Two-sided bounds on the ionization energies of dimethyl disulfide

Dimethyl disulfide, C₂H₆S₂, has the SMILES CSSC, whose order numbers its heavy atoms. The conformer taken has these (x, y, z) in Å and their images under (x, y) → (−x, −y): C1 (0.27, 1.82, −0.10), S2 (−0.52, 0.85, 1.18), H on C1 (1.32, 2.00, 0.13), H on C1 (−0.26, 2.78, −0.13), H on C1 (0.18, 1.35, −1.08). Ĥ is the Coulomb Hamiltonian of 8 electrons (42 more are frozen) in 7 orbitals: 11b² 12a² 12b² 13a² of Hartree–Fock (RHF) in cc-pVDZ, and the span of their 3 most occupied MP2 natural virtuals. Its rounded integrals define a finite-basis problem, not the continuum one. Energies are in eV, with totals counted from E(RHF) = −874.290 Eh. The Fock levels are 11b −13.40, 12a −11.96, 12b −9.65, 13a −9.38, 13b 9.35, 14b 11.76 and 14a 12.31. Percentages are uncertified weights of vectors in excitations i → a of the RHF determinant (only the largest are listed).

ψ is the lowest of 254 ¹A states (in C₂). Bound the vertical ionization energies I₁ ≤ I₂ ≤ …, counted within each symmetry, to ²A and ²B states of C₂H₆S₂⁺ in the same orbitals, with trial spaces of up to n + 1 holes and n particles (1h, 2h1p, …) and sharp floors under higher levels. Bounds are rounded outwards. Widths are taken from the printed bounds; other table entries, intermediate steps and diagnostics use unrounded values.

As exceptions, the intervals for I + ε and comparisons between bounds come from the printed numbers. In the tables, the Ritz value θ₁ is an upper bound, and so is rounded up.

A converged Temple bound fixes ψ's energy at −0.5691. Counted from there, Ritz values θ_j are upper bounds on I_j. Let W be the Gram matrix of their residuals, with W₁₁ = σ₁². Let β_m be level m + 1, rounded down after an untimed diagonalization and proved by a Cholesky factorization, so that I_(m+1) ≥ β_m. If θ_m < β_m, the eigenvalues of the m×m matrix θ_j δ_jk − W_jk/√((β_m − θ_j)(β_m − θ_k)) are lower bounds on I₁ to I_m (Lehmann; Temple for m = 1).

²A has 392 states, beginning with 97% 13a hole, 97% 12a hole, 87% 12b 13a → 13b and 69% 12b 13a → 13b, and β₁ = 11.78, β₂ = 18.87 and β₃ = 19.83. The bare 13a hole has θ = 9.381 + 0.569, and 38% of its variance is from 2h1p terms; its largest part is 11% 12a² 13a → 13b². At 2h1p, θ₁ = 9.515, θ₂ = 12.177, W₁₁ = 11.64, W₂₂ = 12.02 and |W₁₂| = 1.089. Temple gives I₁ ≥ 9.515 − 11.64/(11.78 − 9.515) ≈ 4.37. For m = 2 the diagonal is 9.515 − 11.64/9.355 = 8.27 and 12.177 − 12.02/6.693 = 10.38, and the coupling 1.089/√(9.355×6.693) = 0.138, so I₁ ≥ 8.26 and I₂ ≥ 10.38.
space | size | ms | θ₁ | σ₁ | I₁ ≥ (m = 1) | I₁ ≥ (m = 2) | I₁ ≥ (m = 3) | I₂ without β₁
1h | 2 | 1 | 9.96 | 4.55 | −1.36 | 7.63 | – | [9.60, 12.54]
2h1p | 26 | 1 | 9.52 | 3.41 | 4.37 | 8.26 | 6.41 | [10.38, 12.18]
3h2p | 122 | 2 | 9.156 | 0.742 | 8.945 | 9.098 | 9.103 | [11.732, 11.797]
4h3p | 270 | 7 | 9.147 | 0.363 | 9.096 | 9.133 | 9.134 | [11.768, 11.789]
5h4p | 366 | 12 | 9.1446 | 0.0372 | 9.1440 | 9.1444 | 9.1444 | [11.7856, 11.7859]
At 1h, m = 2 is 4.9 times as tight as Temple.

²B has 392 states, beginning with 96% 12b hole, 95% 11b hole, 57% 13a² → 13b and 41% 12b² → 13b, and β₁ = 13.11, β₂ = 17.89 and β₃ = 20.14. The bare 12b hole has θ = 9.652 + 0.569, and 28% of its variance is from 2h1p terms; its largest part is 12% 12a 12b 13a → 13b 14b. At 2h1p, Temple gives I₁ ≥ 9.862 − 3.756²/(13.11 − 9.862) ≈ 5.51.
space | size | ms | θ₁ | σ₁ | I₁ ≥ (m = 1) | I₁ ≥ (m = 2) | I₁ ≥ (m = 3) | I₂ without β₁
1h | 2 | 1 | 10.23 | 4.61 | 2.87 | 7.42 | – | [8.97, 13.98]
2h1p | 26 | 1 | 9.87 | 3.76 | 5.51 | 8.10 | 8.48 | [11.57, 13.56]
3h2p | 122 | 3 | 9.423 | 0.774 | 9.260 | 9.351 | 9.366 | [13.047, 13.131]
4h3p | 270 | 6 | 9.415 | 0.449 | 9.359 | 9.390 | 9.395 | [13.097, 13.122]
5h4p | 366 | 13 | 9.4109 | 0.0416 | 9.4103 | 9.4106 | 9.4106 | [13.1181, 13.1185]
At 2h1p, m = 3 is 3.1 times as tight as Temple.

The best bounds, including those from β, compare with Koopmans' theorem (ε is the Fock level, as rounded) as follows, for the distinct tabulated levels enclosed to within 2 eV:
state | largest part | I | width/I | Koopmans' −ε | I + ε
1 ²A | 97% 13a hole | [9.1444, 9.1446] | 0.0022% | 9.38 | [−0.2356, −0.2354]
1 ²B | 96% 12b hole | [9.4106, 9.4109] | 0.0032% | 9.65 | [−0.2394, −0.2391]
2 ²A | 97% 12a hole | [11.7856, 11.7859] | 0.0025% | 11.96 | [−0.1744, −0.1741]
2 ²B | 95% 11b hole | [13.1181, 13.1185] | 0.0030% | 13.40 | [−0.2819, −0.2815]